Enclosing the natural occupation numbers of acenaphthene

Acenaphthene, C₁₂H₁₀, has the SMILES c1cc2CCc3cccc(c1)c23, whose order numbers its heavy atoms. Its heavy atoms are held planar, with these (x, y, z) in Å and their images under x → −x and y → −y: C1 (0, 2.43, −1.32), C2 (0, 2.40, 0.10), C3 (0, 1.18, 0.74), C4 (0, 0.78, 2.21), C9 (0, −1.28, −2.09), C10 (0, 0, −1.46), C12 (0, 0, −0.05), H on C4 (0.88, 1.18, 2.73). The other hydrogens lie on the outer bisectors, with C–H = 1.09 Å. π means odd in x. Ĥ is the Coulomb Hamiltonian of 6 of its 14 valence π electrons (76 electrons in all are frozen) in 10 orbitals: π₅² π₆² π₇² of Hartree–Fock (RHF) in 6-31G, and the 7 virtual π combinations closest to the STO-3G space. Its rounded integrals define a finite-basis problem, not the continuum one. Energies are in mEh, with totals counted from E(RHF) = −460.092 Eh. The Fock levels are π₅ −370, π₆ −315 (22% on C12), π₇ −272 (18% each on C11 and C9), π₈ 175 (18% each on C3 and C6), π₉ 218 (22% on C10), π₁₀ 287, π₁₁ 374, π₁₂ 495 (20% on C10), π₁₃ 609 (44% on H) and π₁₄ 761 (45% on H). Percentages are uncertified weights of orbitals on atoms (all H together) and, below, of vectors in excitations i → a of the RHF determinant (only the largest are listed).

ψ is the lowest of 2510 ¹A₁ states (in C₂v), and n₁ ≥ … ≥ n₁₀ are the eigenvalues of its spin-summed one-electron density matrix. Given sharp floors L under its energy and β under the next level, bound them from the energies E and occupations of trial states φ: configuration interaction truncated by excitation rank. Bounds are rounded outwards. Widths are taken from the printed bounds; other table entries, intermediate steps and diagnostics use unrounded values.

As an exception, sums of occupations come from their rounded bounds. The margin (±) from Weyl's inequality is rounded up.

The second ¹A₁ level (83% π₇ → π₈), rounded down, is β = 238. A verified Cholesky factorization of Ĥ − β plus a rank-one term proves that only ψ lies below it (this step needs the whole matrix, and is not timed below). A converged Temple bound gives L ≈ −53.09645. By Eckart, the angle between φ and ψ has sin²θ ≤ (E − L)/(β − L). Half of any orbital's occupation is a probability, sin²α, and no measurement separates two states by more than their angle, so α moves by at most θ. By min–max this holds for each n_k.

CISD lies 2.8812 above L, so θ ≤ arcsin √(2.8812/291.096) ≈ 0.09966. Its n₄ = 0.0462 has α = 0.1526, so ψ's lies between 2 sin²(0.1526 − θ) and 2 sin²(0.1526 + θ), in [0.005, 0.125]. Its n₃ = 1.9497 has α = 1.4116, so ψ's lies between 2 sin²(1.4116 − θ) and 2 sin²(1.4116 + θ), in [1.868, 1.993]. Weyl's inequality with the trace distance gives only n₄ = 0.0462 ± 0.199, which does not even prove it positive. The last column divides by the uncertified true n₄ = 0.0544.
φ | dimension | ms to find φ | E − L | θ ≤ | true θ (uncertified) | n₃ of φ | of ψ | n₄ of φ | of ψ | width/n₄
RHF | 1 | <0.1 | 53.1 | 0.442 | 0.26 | 2 | [1.635, 2] | 0 | [0, 0.365] | 6.7
CISD | 133 | 1 | 2.88 | 0.0997 | 0.048 | 1.9497 | [1.868, 1.993] | 0.0462 | [0.005, 0.125] | 2.2
CISDT | 600 | 26 | 1.82 | 0.0792 | 0.037 | 1.9469 | [1.884, 1.986] | 0.0486 | [0.011, 0.110] | 1.8
CISDTQ | 1518 | 460 | 0.0394 | 0.0117 | 0.0042 | 1.9412 | [1.933, 1.949] | 0.0542 | [0.046, 0.063] | 0.31
CISDTQ5 | 2256 | 1600 | 0.0135 | 0.00682 | 0.0024 | 1.9411 | [1.9363, 1.9457] | 0.0543 | [0.0499, 0.0589] | 0.17

With CISDTQ5's θ ≤ 0.00682, the largest occupations are:
occupation | φ's natural orbital | in φ | α | in ψ
n₁ | 100% π₅ | 1.9631 | 1.4345 | [1.9593, 1.9667]
n₂ | 100% π₆ | 1.9562 | 1.4222 | [1.9521, 1.9601]
n₃ | 100% π₇ | 1.9411 | 1.3983 | [1.9363, 1.9457]
n₄ | 100% π₈ | 0.0543 | 0.1655 | [0.0499, 0.0589]
n₅ | 98% π₉ | 0.0413 | 0.1442 | [0.0374, 0.0453]
n₆ | 97% π₁₀ | 0.0325 | 0.1278 | [0.0291, 0.0361]
n₇ | 99% π₁₁ | 0.0081 | 0.0636 | [0.0064, 0.0099]
n₈ | 88% π₁₂ | 0.0034 | 0.0412 | [0.0023, 0.0047]

The weak occupations, from n₄ on and including those not shown, add up to [0.125, 0.156], while 6 less the others gives [0.127, 0.153]. Between 0.02 and 1.98, a common rule for choosing active orbitals, lie n₁ to n₆, and provably no others. Lowering L by 0.1 would widen n₄ to [0.042, 0.068], by 1 to [0.022, 0.100] and by 10 to [0, 0.234].